Covering a molecule with small reduced density matrices: 6 electrons in 6 orbitals of the anion [CH2-][SiH]=O with its Si–H6 bond stretched to 2.75 Å

The anion CH₃OSi⁻ (SMILES [CH2-][SiH]=O), with its Si–H6 bond stretched from 1.51 to 2.75 Å. Bond lengths in Å: C–Si 1.77; Si–O 1.54. We keep 6 electrons in 6 localized RHF/def2-SVP orbitals, and freeze the other 26. Filled in the mean field: 1 = σ(C–Si), 2 = π(C–Si), 3 = σ(Si–H6). Empty: 4 = σ*(O–Si–H6), 5 = π*(C–Si), 6 = σ*(C–Si).

H = Σ h_pq E_pq + ½ Σ (pq|rs)(E_pq E_rs − δ_qr E_ps), where E_pq = a_p†a_q + b_p†b_q, and a and b annihilate up and down electrons. Our bounds are for this finite model, defined by these rounded integrals, with h_pq = h_qp, (pq|rs) = (qp|rs) = (rs|pq) and all others zero. Repulsion integrals under 8 were replaced by their mean field. All energies are in millihartree.
h11 = −2312, h22 = −1727, h33 = −1324, h44 = −1068, h55 = −1306, h66 = −1498, h13 = 26, h14 = −21, h16 = −165, h25 = −113, h34 = 63, h36 = 136, h46 = −102
(11|11) = 593, (11|22) = 434, (11|33) = 203, (11|44) = 272, (11|55) = 359, (11|66) = 498, (22|22) = 423, (22|33) = 174, (22|44) = 221, (22|55) = 325, (22|66) = 395, (33|33) = 424, (33|44) = 298, (33|55) = 204, (33|66) = 224, (44|44) = 384, (44|55) = 298, (44|66) = 279, (55|55) = 348, (55|66) = 349, (66|66) = 464
(12|12) = 58, (13|13) = 8, (14|14) = 12, (15|15) = 20, (16|16) = 109, (25|25) = 76, (26|26) = 24, (34|34) = 71, (35|35) = 8, (36|36) = 27, (45|45) = 18, (46|46) = 20, (56|56) = 35
(11|13) = −26, (11|14) = 27, (11|16) = 71, (11|25) = 40, (11|34) = −39, (11|36) = −58, (11|46) = −43, (22|13) = −19, (22|14) = 11, (22|16) = 69, (22|25) = 75, (22|34) = −26, (22|36) = −43, (22|46) = −32, (33|13) = 10, (33|14) = −14, (33|16) = −22, (33|25) = −21, (33|34) = 66, (33|36) = 44, (33|46) = 44, (44|13) = 12, (44|14) = −12, (44|16) = −35, (44|25) = −39, (44|34) = −34, (44|46) = 13, (55|34) = −47, (55|36) = −35, (55|46) = −14, (66|13) = −17, (66|16) = 67, (66|25) = 40, (66|34) = −30, (66|36) = −48, (66|46) = −30
(12|35) = −10, (12|56) = 37, (13|16) = −22, (13|25) = −14, (13|46) = 8, (14|46) = −9, (15|26) = 20, (15|45) = −8, (15|56) = −13, (16|25) = 70, (16|34) = 12, (16|36) = −10, (16|46) = −18, (25|34) = 12, (25|46) = −13, (34|36) = 34, (34|46) = 14, (35|45) = −9, (35|56) = −11, (36|46) = 11

We want to raise a lower bound on the energy E of the lowest singlet by treating small clusters of orbitals exactly. Which clusters should they be, and how much does it matter that they agree where they overlap? The variational 2-RDM (two-electron reduced density matrix) lower bound, or bootstrap, is a semidefinite program. Its unknowns are the one- and two-body moments (expectation values), and it minimizes ⟨H⟩ under conditions that the true state meets. The moments that it finds, the minimizer, need not be those of any state. They can be taken real, and averaged over spin rotations and the changes of orbitals' signs that leave H unchanged. We start with the sum rules ⟨N⟩ = 6, ⟨E_pq N⟩ = 6⟨E_pq⟩ and ⟨S²⟩ = 0, and with ⟨O†O⟩ ≥ 0 for every O that removes two electrons (the P condition), adds two (Q) or moves one (G). At each step we try several further conditions, and keep the cheapest that gains at least two thirds as much as the best.

For orbital 1, say, n1 = E11, m1 = 2 − n1, S1 is its spin, and z1, s1 and d1 project on zero, single and double occupation. A configuration lists the number of electrons in each orbital. The upper bound comes from a trial state, here the lowest singlet eigenvector, at −6219.133. Its main configurations, with their weights rounded down, are 222000 94.0%, 220200 1.2%, 202020 1.2%, 112011 1.0%, 220101 0.90%, 022002 0.43%. Numbers are computed in floating point unless they are called proved. Proved bounds are rounded outwards. Unproved energies and gains can be off by 1 in their last digit, as we round them so that they add up. Working uses the printed numbers, an expectation value given without working uses the unrounded moments, and a 0 may be a small number rounded.

Step 1. P, Q and G give −6221.482, which leaves a gap of 2.349. We show a few of the moments, rounded, in units of 10⁻⁴. We mostly pick ones that differ a lot from the trial state's, or that a test below depends on.
moment | meaning | trial state | minimizer
z1 | σ(C–Si) empty | 49 | 63
m1m3 | holes in σ(C–Si) times holes in σ(Si–H6) | 13 | 109
m3n4 | holes in σ(Si–H6) times electrons in σ*(O–Si–H6) | 723 | 763
m3n5 | holes in σ(Si–H6) times electrons in π*(C–Si) | 23 | 129
m3n6 | holes in σ(Si–H6) times electrons in σ*(C–Si) | 290 | 354
S1·S2 | spin correlation of σ(C–Si) and π(C–Si) | −49 | −72
E51E62 | electrons from σ(C–Si) to π*(C–Si) and from π(C–Si) to σ*(C–Si) | 98 | −91
Against the trial state, the minimizer changes the terms of H that move no electrons by +4.15. Among the others, it saves most on moving two electrons from σ(C–Si) and π(C–Si) to π*(C–Si) and σ*(C–Si) (−2.24), then a pair from σ(C–Si) to σ*(C–Si) (−0.71).
With K = n4 + n5 + n6 electrons excited, ⟨K(K − 1)⟩/⟨K⟩ would be 1 for double excitations alone. It is 1.01 in the trial state and 1.29 in the minimizer, whose excitations come in larger bunches.

Erdahl's T1 condition is ⟨O†O + OO†⟩ ≥ 0 for any sum O of products of three annihilators. The three-body terms cancel. T2 is like T1, but for products of a creator followed by two annihilators. The negative eigenvalues of the whole T1 matrix, over spin orbitals, add up to −924 in those units, with most weight on products of the orbitals 345 (12%), 126 (11%), 346 (8%) and 125 (8%). Those of T2 add up to −3568, led by 5†16 (4%), 3†16 (4%), 6†25 (4%) and 2†34 (4%).

To find the numbered tests, we scan thousands of simple inequalities at the minimizer, and pick a few that it breaks, favouring short ones with a large estimated gain.

(1) An odd number of electrons in σ(Si–H6), σ*(O–Si–H6) and σ*(C–Si) leaves a net spin. With Y = m3 − n4 − n6 + 1 and T = S3 + S4 + S6, Y + 2Tz is odd, so its square is at least 1, and averaging over rotations gives 3Y² + 4T² ≥ 3.
⟨Y²⟩ = ⟨1 + 3 m3 − n4 − n6 + 2 z3 + 2 d4 + 2 d6 − 2 m3n4 − 2 m3n6 + 2 n4n6⟩ = 10000 + 3(548) − 407 − 392 + 2(248) + 2(142) + 2(94) − 2(763) − 2(354) + 2(119) = 9817
⟨T²⟩ = ⟨¾ s3 + ¾ s4 + ¾ s6 + 2 S3·S4 + 2 S3·S6 + 2 S4·S6⟩ = ¾(53) + ¾(124) + ¾(203) + 2(−21) + 2(−10) + 2(−69) = 85
⟨3Y² + 4T² − 3⟩ = 3(9817) + 4(85) − 30000 = −209, which is impossible. The trial state gives 8.

(2) The spin of σ(C–Si) can't pair fully with π(C–Si) and σ*(C–Si) at once. They have spin j ≤ 1, and its product with a spin ½ is at least −(j + 1)/2. So S1·(S2 + S6) ≥ −s1.
⟨s1 + S1·S2 + S1·S6⟩ = 111 + (−72) + (−57) = −18, which is impossible. The trial state gives 7.6.

We can ask that a few orbitals have a positive reduced density matrix, with only the electron numbers and spins that the other orbitals can complete. Its higher moments are new unknowns, shared with any other condition on those orbitals.
A condition's cost is its number of Lagrange multipliers: one for an equation or inequality, and r(r + 1)/2 for each spin block with r rows, which makes 2034 for P, Q and G. Its least eigenvalue is that of its matrix at the current minimizer, in the moments' units, with a row for each distinct product of operators. Its gain is the rise in the bound when we add it and solve again. A density matrix has a row for each allowed state. Higher moments are chosen to make the least eigenvalue as large as possible, even where kept conditions share them.
We rank the small sets of orbitals by an estimate of their gain, and try the leading ones and a few others.
condition | cost | least eigenvalue | gain
density matrix of {1,2,6} | 105 | −0.73 | 0.123
density matrix of {1,3,4} | 105 | −1.7 | 0.111
density matrix of {1,3,6} | 105 | −2.8 | 0.157
density matrix of {2,5,6} | 105 | −1.9 | 0.179
density matrix of {3,4,6} | 105 | −0.81 | 0.126
We keep the density matrix of {2,5,6}, and the gap falls to 2.170.

T2′ extends T2 by letting each of its two squares add its own single annihilators, on any of the same orbitals, to O. Braces limit O to some orbitals. Doublet or quartet limits O to that spin. Occupation probabilities are only the diagonal of a density matrix: each pattern of up and down electrons on the orbitals gets a nonnegative probability. Three-positivity is ⟨O†O⟩ ≥ 0 for every O with terms of degree one and three, with the three-body moments as new unknowns.
How much of that density matrix was needed? Each of these follows from it, and is tried in its place.
condition | cost | least eigenvalue | gain | part of its gain
occupation probabilities of {2,5,6} | 36 | −0.24 | 0.001 | 1%
T1 on {2,5,6} | 37 | −9.9 | 0.029 | 16%
quartet T2 on {2,5,6} | 45 | −10 | 0.036 | 20%
density matrices of {2,5}, {2,6} and {5,6} | 45 | −0.01 | 0.000 | 0%
T2′ on {2,5,6} | 606 | −22 | 0.145 | 81%
T1 on {2,5,6} plus T2′ on {2,5,6} | 643 | – | 0.145 | 81%
three-positivity on {2,5,6} | 1094 | −11 | 0.152 | 85%

Step 2.
moment | meaning | trial state | minimizer
z1 | σ(C–Si) empty | 49 | 64
m1m3 | holes in σ(C–Si) times holes in σ(Si–H6) | 13 | 110
m3n5 | holes in σ(Si–H6) times electrons in π*(C–Si) | 23 | 118
S1·S5 | spin correlation of σ(C–Si) and π*(C–Si) | 27 | 32
E51E62 | electrons from σ(C–Si) to π*(C–Si) and from π(C–Si) to σ*(C–Si) | 98 | −36
⟨K(K − 1)⟩/⟨K⟩ is 1.22, against 1.01 in the trial state.

(3) The spin of π*(C–Si) can couple to σ(C–Si) only while that holds one electron, and S1·S5 is −¾ in a singlet and ¼ in a triplet. So S1·S5 ≤ ¼ s1.
⟨¼ s1 − S1·S5⟩ = ¼(103) − 32 = −6.25, which is impossible. The trial state gives 2.5.

(4) W = 2 S1·S6 + S1·S2 vanishes unless σ(C–Si) has an unpaired electron. If only orbital 6 has one too, W ≥ −3/2, and if only 2 has, W ≥ −¾. If both have, W is ¾ in the quartet and −¾ ± ½√3 in the doublets. So, rounding down, W ≥ −(13/8) s1.
⟨(13/8) s1 + 2 S1·S6 + S1·S2⟩ = (13/8)(103) + 2(−57) + (−64) ≈ −10.6, which is impossible. The trial state gives 20.4.

An independent density matrix keeps its higher moments to itself, which matters only if it has two or more orbitals in common with another.
condition | cost | least eigenvalue | gain if independent | gain
density matrix of {1,5} | 15 | −3.2 | – | 0.027
density matrix of {1,2,5} | 105 | −0.85 | 0.089 | 0.100
density matrix of {1,2,6} | 105 | −0.62 | 0.112 | 0.123
density matrix of {1,3,5} | 105 | −1.5 | – | 0.075
density matrix of {1,3,6} | 105 | −2.1 | – | 0.119
density matrix of {1,5,6} | 105 | −1.3 | 0.116 | 0.134
density matrix of {2,3,5} | 105 | −0.19 | 0.005 | 0.010
density matrix of {3,4,6} | 105 | −0.69 | – | 0.060
We keep the density matrix of {1,5,6}, and the gap falls to 2.036.

Step 3.
moment | meaning | trial state | minimizer
m2 | holes in π(C–Si) | 411 | 472
m1m3 | holes in σ(C–Si) times holes in σ(Si–H6) | 13 | 95
m3n5 | holes in σ(Si–H6) times electrons in π*(C–Si) | 23 | 109
E64 | an electron from σ*(O–Si–H6) to σ*(C–Si) | 252 | 270
E51E62 | electrons from σ(C–Si) to π*(C–Si) and from π(C–Si) to σ*(C–Si) | 98 | −20
⟨K(K − 1)⟩/⟨K⟩ is 1.20, against 1.01 in the trial state.

The negative eigenvalues of T1 add up to −629, led by 345 (13%), 126 (13%), 146 (8%) and 145 (5%). Those of T2 add up to −2541, led by 3†16 (5%), 1†23 (4%), 1†34 (3%) and 5†16 (3%).

condition | cost | least eigenvalue | gain if independent | gain
density matrix of {1,2,5} | 105 | −0.07 | 0.004 | 0.038
density matrix of {1,2,6} | 105 | −0.35 | 0.046 | 0.082
density matrix of {1,3,4} | 105 | −1.2 | – | 0.052
density matrix of {1,3,6} | 105 | −2.0 | 0.105 | 0.114
density matrix of {3,4,6} | 105 | −0.62 | – | 0.030
We keep the density matrix of {1,3,6}, and the gap falls to 1.922.

In one more step we solve with 6 conditions, but the one that we would keep narrows the gap by only 2%. We stop without it.

These three additions cost 315. Leaving out each addition in turn would lose 0.247, 0.129 and 0.114. For comparison, P, Q and G would leave 1.711 with the density matrices of all triples at a cost of 2100, or 0.752 with all of T1 at a cost of 2695, or 0.102 with all of T2′ at a cost of 30201.

For the conditions that we kept, the Lagrange multipliers write H as a constant plus terms with nonnegative expectation values (a sum-of-squares certificate, too long to print). Rounding them and the trial state, checking in exact arithmetic and rounding the result outwards proves −6221.056 ≤ E ≤ −6219.133.
Evaluating the certificate in the trial state shows where the remaining gap is, rounded so as to add up: 0.196 in P, 0.204 in Q, 1.238 in G, 0.087 in the density matrix of {2,5,6}, 0.087 in the density matrix of {1,5,6} and 0.110 in the density matrix of {1,3,6}.